Choosing N-representability conditions beyond P, Q and G: one C=O bond and three lone pairs of the molecule O=COF with its O1–C bond stretched to 1.35 Å

The molecule CHFO₂ (SMILES O=COF, with its heavy atoms numbered from the left), with its O1–C bond stretched from 1.18 to 1.35 Å. It lies in the xy plane. We keep 10 electrons in 7 atom-centred combinations of RHF/cc-pVDZ orbitals, and freeze the other 22. They are 1 = s(O1), 2 = sp(O3), 3 = sp(O1→C), 4 = sp(C→O1), 5 = p(O1), 6 = pz(O1), 7 = pz(C).

H = Σ h_pq E_pq + ½ Σ (pq|rs)(E_pq E_rs − δ_qr E_ps), where E_pq = a_p†a_q + b_p†b_q, and a and b annihilate up and down electrons. Our bounds are for this finite model, defined by these rounded integrals, with h_pq = h_qp, (pq|rs) = (qp|rs) = (rs|pq) and all others zero. Repulsion integrals under 4 were replaced by their mean field. All energies are in millihartree.
h11 = −5701, h22 = −3577, h33 = −6008, h44 = −4352, h55 = −5308, h66 = −5375, h77 = −3647, h12 = −10, h13 = −398, h14 = −175, h15 = 8, h23 = −1, h24 = 55, h25 = −29, h34 = −518, h35 = −5, h45 = 19, h67 = −78
(11|11) = 866, (11|22) = 178, (11|33) = 723, (11|44) = 390, (11|55) = 713, (11|66) = 739, (11|77) = 303, (22|22) = 934, (22|33) = 212, (22|44) = 292, (22|55) = 200, (22|66) = 200, (22|77) = 352, (33|33) = 1064, (33|44) = 564, (33|55) = 769, (33|66) = 788, (33|77) = 401, (44|44) = 801, (44|55) = 451, (44|66) = 443, (44|77) = 609, (55|55) = 737, (55|66) = 684, (55|77) = 344, (66|66) = 781, (66|77) = 345, (77|77) = 607
(13|13) = 58, (14|14) = 15, (15|15) = 117, (16|16) = 125, (27|27) = 13, (34|34) = 18, (35|35) = 73, (36|36) = 75, (45|45) = 14, (46|46) = 6, (47|47) = 77, (56|56) = 37, (67|67) = 6
(11|13) = −43, (11|14) = 47, (11|23) = −5, (11|24) = 4, (11|34) = −28, (11|35) = 4, (11|67) = −12, (22|13) = 12, (22|14) = −17, (22|15) = −4, (22|23) = −4, (22|24) = 6, (22|25) = −13, (22|35) = −5, (22|45) = −9, (22|67) = −25, (33|13) = 87, (33|23) = −7, (33|24) = 8, (33|25) = 7, (33|34) = 7, (33|35) = 5, (44|13) = 47, (44|14) = −60, (44|24) = 9, (44|25) = 9, (44|34) = 41, (44|67) = 6, (55|13) = 40, (55|14) = 16, (55|23) = −5, (55|24) = 4, (55|25) = 5, (55|34) = −6, (55|35) = 4, (66|13) = 39, (66|14) = 19, (66|23) = −5, (66|24) = 5, (66|25) = 4, (66|34) = −9, (66|67) = −4, (77|13) = 32, (77|14) = −46, (77|25) = 6, (77|34) = 15, (77|67) = −7
(13|14) = −17, (13|34) = 11, (13|67) = 4, (14|34) = −7, (15|35) = 51, (15|45) = 13, (16|17) = −9, (16|36) = 54, (16|37) = 4, (16|46) = 11, (16|47) = 16, (17|47) = −11, (26|27) = −4, (27|47) = −5, (34|67) = 6, (35|45) = 9, (36|37) = 5, (36|46) = 5, (36|47) = 20, (37|47) = 4, (46|47) = 12

How cheaply can we bound the energy E of the lowest singlet to within 0.2? The variational 2-RDM (two-electron reduced density matrix) lower bound, or bootstrap, is a semidefinite program. Its unknowns are the one- and two-body moments (expectation values), and it minimizes ⟨H⟩ under conditions that the true state meets. The moments that it finds, the minimizer, need not be those of any state. They can be taken real, and averaged over spin rotations and the changes of orbitals' signs that leave H unchanged. We start with the sum rules ⟨N⟩ = 10, ⟨E_pq N⟩ = 10⟨E_pq⟩ and ⟨S²⟩ = 0, and with ⟨O†O⟩ ≥ 0 for every O that removes two electrons (the P condition), adds two (Q) or moves one (G). At each step we try further conditions, going on to larger ones, up to a limit, if none gains much. We shortlist them by their results, and from that list keep the cheapest that meets the target, or else the cheapest that gains at least half as much as the best.

For orbital 1, say, α1 = a1†a1, β1 = b1†b1, α1′ = 1 − α1, n1 = E11, m1 = 2 − n1, q1 = n1 − 1, S1 is its spin, and z1 and s1 project on zero and single occupation. A configuration lists the number of electrons in each orbital. The upper bound comes from a trial state, here the lowest singlet eigenvector, at −29441.529. Its main configurations, with their weights rounded down, are 2211211 31.0%, 2211220 21.7%, 2220211 19.5%, 2202220 8.3%, 2220220 7.3%, 2202211 5.9%. Numbers are computed in floating point unless they are called proved. Proved bounds are rounded outwards. Unproved energies and gains can be off by 1 in their last digit, as we round them so that they add up. Working uses the printed numbers, an expectation value given without working uses the unrounded moments, and a 0 may be a small number rounded.

Step 1. P, Q and G give −29444.169, which leaves a gap of 2.640. We show a few of the moments, rounded, in units of 10⁻⁵. We mostly pick ones that differ a lot from the trial state's, or that a test below depends on.
moment | meaning | trial state | minimizer
z5 | p(O1) empty | 36 | 63
S3·S5 | spin correlation of sp(O1→C) and p(O1) | 0 | 16
S3·S6 | spin correlation of sp(O1→C) and pz(O1) | 2090 | 2374
S3·S7 | spin correlation of sp(O1→C) and pz(C) | −2296 | −2624
S5·S7 | spin correlation of p(O1) and pz(C) | 0 | −43
E31 | an electron from s(O1) to sp(O1→C) | −868 | −770
E35² | a pair from p(O1) to sp(O1→C) | −1367 | −1762
Against the trial state, the minimizer changes the terms of H that move no electrons by −4.55. Among the others, it saves most on moving an electron from s(O1) to sp(O1→C) (−0.58), then a pair from p(O1) to sp(O1→C) (−0.29), then a pair from s(O1) to sp(O1→C) (−0.21).

Erdahl's T1 condition is ⟨O†O + OO†⟩ ≥ 0 for any sum O of products of three annihilators. The three-body terms cancel. T2 is like T1, but for products of a creator followed by two annihilators. The negative eigenvalues of the whole T1 matrix, over spin orbitals, add up to −2203 in those units, with most weight on products of the orbitals 377 (16%), 466 (11%), 677 (9%) and 334 (7%). Those of T2 add up to −15780, led by 6†37 (7%), 7†46 (7%), 6†67 (3%) and 7†67 (3%).

To find the numbered tests, we scan thousands of simple inequalities at the minimizer, and pick a few that it breaks, favouring short ones with a large estimated gain.

(1) An odd number of electrons in pz(C) leaves a net spin. With Y = q7 and T = 2 S5 + S7, Y + 2Tz is odd, so its square is at least 1, and averaging over rotations gives 3Y² + 4T² ≥ 3.
⟨Y²⟩ = ⟨1 − s7⟩ = 100000 − 58198 = 41802
⟨T²⟩ = ⟨3 s5 + ¾ s7 + 4 S5·S7⟩ = 3(22) + ¾(58198) + 4(−43) = 43542.5
⟨3Y² + 4T² − 3⟩ = 3(41802) + 4(43542.5) − 300000 = −424, which is impossible. The trial state gives 3.

(2) The spin of sp(O1→C) can couple to p(O1) only while that holds one electron, and S3·S5 is −¾ in a singlet and ¼ in a triplet. So S3·S5 ≤ ¼ s5.
⟨¼ s5 − S3·S5⟩ = ¼(22) − 16 = −10.5, which is impossible. The trial state gives 0.2.

Braces limit O to some orbitals. Three sets in braces give the orbitals for each of O's three factors. Doublet or quartet limits O to that spin. We can ask that a few orbitals have a positive reduced density matrix, with only the electron numbers and spins that the other orbitals can complete. Its higher moments are new unknowns, shared with any other condition on those orbitals. The Brillouin conditions are ⟨[H, E_pq]⟩ = 0, which holds in any eigenstate.
A condition's cost is its number of Lagrange multipliers: one for an equation or inequality, and r(r + 1)/2 for each spin block with r rows, which makes 3724 for P, Q and G. Its least eigenvalue is that of its matrix at the current minimizer, in the moments' units, with a row for each distinct product of operators. Its gain is the rise in the bound when we add it and solve again. A density matrix has a row for each allowed state. Higher moments are chosen to make the least eigenvalue as large as possible, even where kept conditions share them.
To search for good orbitals for a type of condition, we estimate the gains of many choices, solve with up to three of the most promising, and list the best. Other candidates may just take the orbitals of a numbered test. In all we solve with 14 conditions, and list 10.
condition | cost | least eigenvalue | gain
(2) alone | 1 | – | 0.026
density matrix of {3,5} | 15 | −5.4 | 0.030
density matrix of {5,7} | 15 | −4.4 | 0.032
Brillouin conditions | 21 | – | 0.000
(1) for every choice of orbitals | 42 | – | 0.033
T1 on {3,4,6,7} | 220 | −193 | 0.176
density matrices of {1,3,4}, {3,5,7} and {3,6,7} | 273 | −27 | 0.660
density matrix of {3,4,6,7} | 507 | −23 | 1.323
doublet T1 on {3,4,7}{1,3,6,7}{1,4,6,7} | 741 | −270 | 0.526
quartet T2 on {3,4,6,7}†{1,4,6,7}{3,4,6,7} | 820 | −295 | 0.940
Nothing comes from the Brillouin conditions, since P, Q and G are the same in any orbitals, so that no rotation of the minimizer can lower its energy. We keep the density matrix of {3,4,6,7}, and the gap falls to 1.317.

Step 2.
moment | meaning | trial state | minimizer
z5 | p(O1) empty | 36 | 46
S1·S5 | spin correlation of s(O1) and p(O1) | 0 | 8
S5·S7 | spin correlation of p(O1) and pz(C) | 0 | −18
S6·S7 | spin correlation of pz(O1) and pz(C) | −42840 | −43121
E31 | an electron from s(O1) to sp(O1→C) | −868 | −766

The negative eigenvalues of T1 add up to −247, led by 377 (20%), 467 (10%), 134 (9%) and 344 (8%). Those of T2 add up to −3893, led by 6†37 (4%), 7†67 (4%), 6†67 (4%) and 7†46 (3%).

(3) The spin of s(O1) can couple to p(O1) only while that holds one electron. So S1·S5 ≤ ¼ s5.
⟨¼ s5 − S1·S5⟩ = ¼(12) − 8 = −5, which is impossible. The trial state gives 0.1.

(4) W = S5·S7 − 3 S1·S5 vanishes unless p(O1) has an unpaired electron. If only orbital 7 has one too, W ≥ −¾, and if only 1 has, W ≥ −¾. If both have, W is −½ in the quartet and ½ ± ½√13 in the doublets. So, rounding down, W ≥ −(11/8) s5.
⟨(11/8) s5 + S5·S7 − 3 S1·S5⟩ = (11/8)(12) + (−18) − 3(8) = −25.5, which is impossible. The trial state gives 0.4.

(5) This tests the amplitude for moving an electron from pz(O1) to pz(C) with the T2 operators u = b5†a5a7 and v = b5†a5a6, writing (u,v) for ⟨u†v + vu†⟩.
(u,u) = ⟨α5β5′α7 + α5′β5α7′⟩ = ⟨½ m5 − z5 + ⅔ S5·S7⟩ = ½(104) − 46 + ⅔(−18) = −6, which is already impossible
(v,v) = ⟨α5β5′α6 + α5′β5α6′⟩ = ⟨½ m5 − z5 + ⅔ S5·S6⟩ = ½(104) − 46 + ⅔(−2) ≈ 4.7
(u,v) = ⟨−a7†a6α5′ + a7†a6β5′⟩ = ⟨⅙ E76m5 − ⅓ E75E56⟩ = ⅙(39) − ⅓(9) = 3.5
For O = 2u − v, (O,O) = 4(−6) + 4.7 − 4(3.5) ≈ −33, which is impossible. The trial state gives 0.6.

We solve with 22 conditions, and list 12. From a long list like this one we also drop some at random, but never the best of all.
condition | cost | least eigenvalue | gain
(5) alone | 1 | – | 0.011
(4) alone | 1 | – | 0.020
(3) for every choice of orbitals | 42 | – | 0.012
density matrix of {1,5,7} | 91 | −0.91 | 0.023
T1 on {6,7}{6,7}{1,2,3,4} | 146 | −16 | 0.007
(5) for every choice of orbitals | 210 | – | 0.012
T1 on {1,2,3,4} | 220 | 64 | 0.000
density matrices of {1,3,4}, {1,5,7} and {5,6,7} | 273 | −2.5 | 0.160
quartet T2 on {1,2,6,7}†{1,4,6,7}{3,4,6,7} | 820 | −21 | 0.148
T2 on {1,3,4}†{6,7}{1,3,4} | 837 | −24 | 0.146
T1 on {1,3,4,6,7} | 875 | −26 | 0.018
density matrices of {1,3,4,7} and {1,3,6,7} | 1014 | −7.0 | 1.045
We keep the density matrices of {1,3,4,7} and {1,3,6,7}, and the gap falls to 0.272.

Step 3. The unit is now 10⁻⁴.
moment | meaning | trial state | minimizer
m5 | holes in p(O1) | 7 | 13
m5q6 | holes in p(O1) times excess electrons in pz(O1) | 4 | 13
q3m5 | excess electrons in sp(O1→C) times holes in p(O1) | 7 | 13
E41 | an electron from s(O1) to sp(C→O1) | 229 | 230
E35² | a pair from p(O1) to sp(O1→C) | −137 | −175

The negative eigenvalues of T1 add up to −5, led by 344 (25%), 377 (14%), 677 (13%) and 467 (10%). Those of T2 add up to −101, led by 6†67 (3%), 6†34 (3%), 1†34 (3%) and 4†34 (3%).

T2′ extends T2 by letting each of its two squares add its own single annihilators, on any of the same orbitals, to O.
We solve with 20 conditions, and list 12.
condition | cost | least eigenvalue | gain
density matrices of {1,3,4}, {1,5,7} and {5,6,7} | 273 | −0.01 | 0.003
density matrix of {1,2,3,4} | 507 | −0.03 | 0.037
T1 on {1,2,3,4,5} | 875 | 5.5 | 0.000
T1 on {1,3,4,5,6,7} | 2695 | −0.73 | 0.007
T2′ on {1,2,3,4} | 2928 | −0.37 | 0.015
T2′ on {1,3,6,7}†{4,6,7}{1,3,4,7} | 4761 | −0.67 | 0.008
quartet T2 on {1,2,4,6,7}†{1,3,4,5,6,7}{2,3,4,5,6,7} | 5565 | −1.2 | 0.041
doublet T1 | 6328 | −1.7 | 0.031
all of T1 | 6958 | −1.7 | 0.031
T2 on {1,2,3,4,6,7}†{1,3,6}{1,2,4,7} | 11802 | −0.94 | 0.033
T2′ on {1,2,4,6,7}†{1,2,3,4,5,7}{1,2,3,5,6,7} | 36690 | −5.8 | 0.161
all of T2′ | 74781 | −8.5 | 0.252
The last addition has cut the gain of the density matrices of {1,3,4}, {1,5,7} and {5,6,7} from 0.160 to 0.003. We keep T2′ on {1,2,4,6,7}†{1,2,3,4,5,7}{1,2,3,5,6,7}, and the gap falls to 0.111.

These three additions cost 38211, and meet the target. Leaving out each addition in turn would lose 0.080, 0.226 and 0.161. So the density matrix of {3,4,6,7}, the costliest that the target can spare, could now be dropped, which would save 507 and leave a gap of 0.191. For comparison, P, Q and G would leave 1.372 with all of T1 at a cost of 6958, or 0.113 with all of T2′ at a cost of 74781.

For the conditions that we kept, the Lagrange multipliers write H as a constant plus terms with nonnegative expectation values (a sum-of-squares certificate, too long to print). Rounding them and the trial state, checking in exact arithmetic and rounding the result outwards proves −29441.640 ≤ E ≤ −29441.528.
Evaluating the certificate in the trial state shows where the remaining gap is, rounded so as to add up: 0.014 in P, 0.024 in Q, 0.004 in G, 0.006 in the density matrix of {3,4,6,7}, 0.027 in the density matrices of {1,3,4,7} and {1,3,6,7} and 0.036 in T2′ on {1,2,4,6,7}†{1,2,3,4,5,7}{1,2,3,5,6,7}.